Bounds on ground-state correlations in the spinless t–V model on a chain with four-rings, pentagons and five sites per cell at n = 1/2

Spinless fermions move on an infinite one-dimensional lattice with sites A, B, C, D and E in each cell. Each cell's bonds, with the far end's cell offset in brackets, are of four types:
  α: A–D, C–E
  β: A–E
  γ: B–C, B–D
  δ: B–D(1), C–B(1)
Coordination numbers are 2 for A and E, 4 for B, and 3 for C and D.

  H = Σ_bonds [−t T_ij + V q_i q_j],

with T_ij = c†_i c_j + h.c. and q_i = n_i − ½. Here t = 1 and V = 1. There are n = 1/2 fermions per site, or 5/2 per cell, and e is the ground-state energy per site. What can be proved about ⟨q(A0) q(E0)⟩ and ⟨T(B0,C0)⟩ and about other local means, in any ground state averaged over the translations and point symmetries of H? Sites are named by position, so B1 is site B of cell 1.

Bounds and proved ranges are rounded outwards (lower ends down, upper ends up). Percentages and ratios come from the printed numbers.

The state's expectation values (moments) have the given density, and obey four more kinds of constraint. Minimizing and maximizing a mean over all symmetric moments that do so is a semidefinite program, whose dual certifies the range.

Positivity: ⟨O†O⟩ ≥ 0 for every O on one bond, and for all linear combinations of the following. Operators are taken from windows: those of radius 0 to 2, counted in bonds, around the sites A0 B0 D0 hold 3, 8 and 13 sites. The largest supplies c_i. That of radius 1 supplies n_i; c†_i c_j; c_i c_j; q_i c_j; q_i c_l. Here a pair i, j is a bond; l is two bonds from i. Adjoints are included. Positivity is also imposed for all O on the sites A0 B0 C0 E0 D1. These involve 620 moments and give e ≥ −0.8593.

Energy: a ground state lies below every trial state. Uncorrelated sites, filled at random, have energy 0. A Hartree–Fock state with about equal densities on equivalent sites gives e ≤ −0.8118. Matrix-product states of bond dimension 16, 40 and 100 give e ≤ −0.8229, −0.8248 and −0.8250. So the moments' energy is held below −0.8250.

Stationarity: ⟨[H, O]⟩ = 0 for every number-conserving O. A search among O of low degree gave 23 independent equations with no new moments, raising the bound to −0.8574. Examples follow.
O = c†_i c_j − h.c., with i = D1, j = A1, gives after merging equivalent terms
  −2⟨q(A1)⟩ + 2⟨q(D1)⟩ − ⟨T(A1,B1)⟩ + ⟨T(D1,E1)⟩ − ⟨T(B0,A1)⟩ + ⟨q(B1) T(A1,D1)⟩ − ⟨q(E1) T(A1,D1)⟩ + ⟨q(B0) T(A1,D1)⟩ = 0.
From the best trial state's unrounded means these terms are about −0.003, 0.11, 0.08, −0.05, −0.01, −0.05, −0.01 and −0.07, which cancel to two decimals. Without stationarity, the moments found at the lowest and highest ⟨q(A0) q(E0)⟩ make it 0.01 and −0.03.
O = c†_i c_j − h.c., with i = D2, j = B1, gives after merging equivalent terms
  −2⟨q(B1)⟩ + 2⟨q(C1)⟩ − ⟨T(B1,A2)⟩ − ⟨T(B1,B2)⟩ + ⟨T(C1,D2)⟩ + ⟨T(D1,D2)⟩ + ⟨T(C0,D2)⟩ − ⟨q(C1) T(B1,D2)⟩ − ⟨q(D1) T(B1,D2)⟩ + ⟨q(A2) T(B1,D2)⟩ + ⟨q(B2) T(B1,D2)⟩ − ⟨q(C0) T(B1,D2)⟩ = 0.
From the best trial state's unrounded means these terms are about 0.22, 0.11, −0.01, −0.19, 0.01, 0.10, −0.11, −0.02, 0.003, 0.003, −0.08 and −0.04, which cancel to two decimals.
O = c†_i c_j − h.c., with i = C1, j = B1, gives after merging equivalent terms
  −2⟨q(B1)⟩ + 2⟨q(C1)⟩ − ⟨T(B1,E1)⟩ + ⟨T(C1,D1)⟩ − ⟨T(B1,B2)⟩ + ⟨T(C1,D2)⟩ + ⟨T(C0,C1)⟩ − ⟨q(C1) T(B1,D1)⟩ + ⟨q(E1) T(B1,C1)⟩ + ⟨q(B2) T(B1,C1)⟩ − ⟨q(D2) T(B1,C1)⟩ − ⟨q(C0) T(B1,C1)⟩ = 0.
From the best trial state's unrounded means these terms are about 0.22, 0.11, 0.08, −0.21, −0.19, 0.01, 0.10, −0.06, 0.03, −0.08, −0.02 and 0.01, which cancel to two decimals.

Stability: the state is a ground state of H − μN for some chemical potential μ, so ⟨O†[H − μN, O]⟩ ≥ 0. This is imposed for linear combinations of one-site operators from the window of radius 1. Since μ is unknown, they have to conserve N. For Hermitian O it is the sum rule ⟨[O, [H, O]]⟩ ≥ 0:
  O = q(A0) gives ⟨T(A0,D0)⟩ + ⟨T(A0,E0)⟩ ≥ 0.

The table has the proved ranges as constraints are added, and then as some are weakened again.
constraints | ⟨q(A0) q(E0)⟩ | ⟨T(B0,C0)⟩ | seconds
single bonds and energy | −0.250 to 0.250 | −1.000 to 1.000 | <0.1
positivity and energy | −0.210 to −0.016 | 0.112 to 0.553 | 2
+ stationarity | −0.178 to −0.042 | 0.168 to 0.485 | 1
+ stability | −0.178 to −0.042 | 0.168 to 0.485 | 2
all four, with the mean-field ceiling −0.8118 | −0.188 to −0.019 | 0.131 to 0.513 | 1
no energy ceiling | −0.250 to 0.250 | −0.134 to 0.707 | 1
no energy ceiling and no stability | −0.250 to 0.250 | −0.707 to 0.707 | 1
For ⟨q(A0) q(E0)⟩, stationarity narrows the range by 30%. With no ceiling it is 3.7 times as wide. For ⟨T(B0,C0)⟩, stationarity narrows the range by 28%. With no ceiling it is 2.7 times as wide, and there stability cuts 41% of the range.

With all constraints, the proved ranges are these, beside uncertified values.
mean | bonds apart | proved range | best trial state | mean field
⟨q(C0)⟩ | 0 | −0.107 to 0.122 | 0.054 | 0.069
⟨q(A0)⟩ | 0 | −0.046 to 0.052 | 0.001 | −0.002
⟨q(B0)⟩ | 0 | −0.213 to 0.169 | −0.111 | −0.134
⟨T(B0,C0)⟩ | 1 | 0.168 to 0.485 | 0.375 | 0.381
⟨T(B0,D1)⟩ | 1 | 0.316 to 0.616 | 0.434 | 0.438
⟨T(A0,E0)⟩ | 1 | 0.415 to 0.791 | 0.617 | 0.624
⟨T(A0,D0)⟩ | 1 | 0.448 to 0.714 | 0.628 | 0.643
⟨T(C0,D2)⟩ | 2 | −0.363 to 0.252 | −0.107 | −0.118
⟨q(A0) q(E0)⟩ | 1 | −0.178 to −0.042 | −0.119 | −0.097
⟨q(B0) q(D1)⟩ | 1 | −0.164 to −0.022 | −0.075 | −0.057
⟨q(A0) q(D0)⟩ | 1 | −0.164 to −0.056 | −0.120 | −0.104
⟨q(B0) q(C0)⟩ | 1 | −0.121 to 0.001 | −0.061 | −0.046
⟨q(C0) q(D0)⟩ | 2 | −0.098 to 0.078 | −0.011 | −0.009
⟨q(C0) q(D2)⟩ | 2 | −0.102 to 0.142 | 0.010 | 0.001
⟨q(B0) q(A1)⟩ | 2 | −0.069 to 0.115 | 0.016 | 0.0003
⟨q(C0) q(D1)⟩ | 2 | −0.061 to 0.098 | 0.020 | 0.005

The ranges exclude none of the mean-field values. The energy itself is known to 3.9% of the 0.8250 gained over the uncorrelated sites: −0.8574 ≤ e ≤ −0.8250.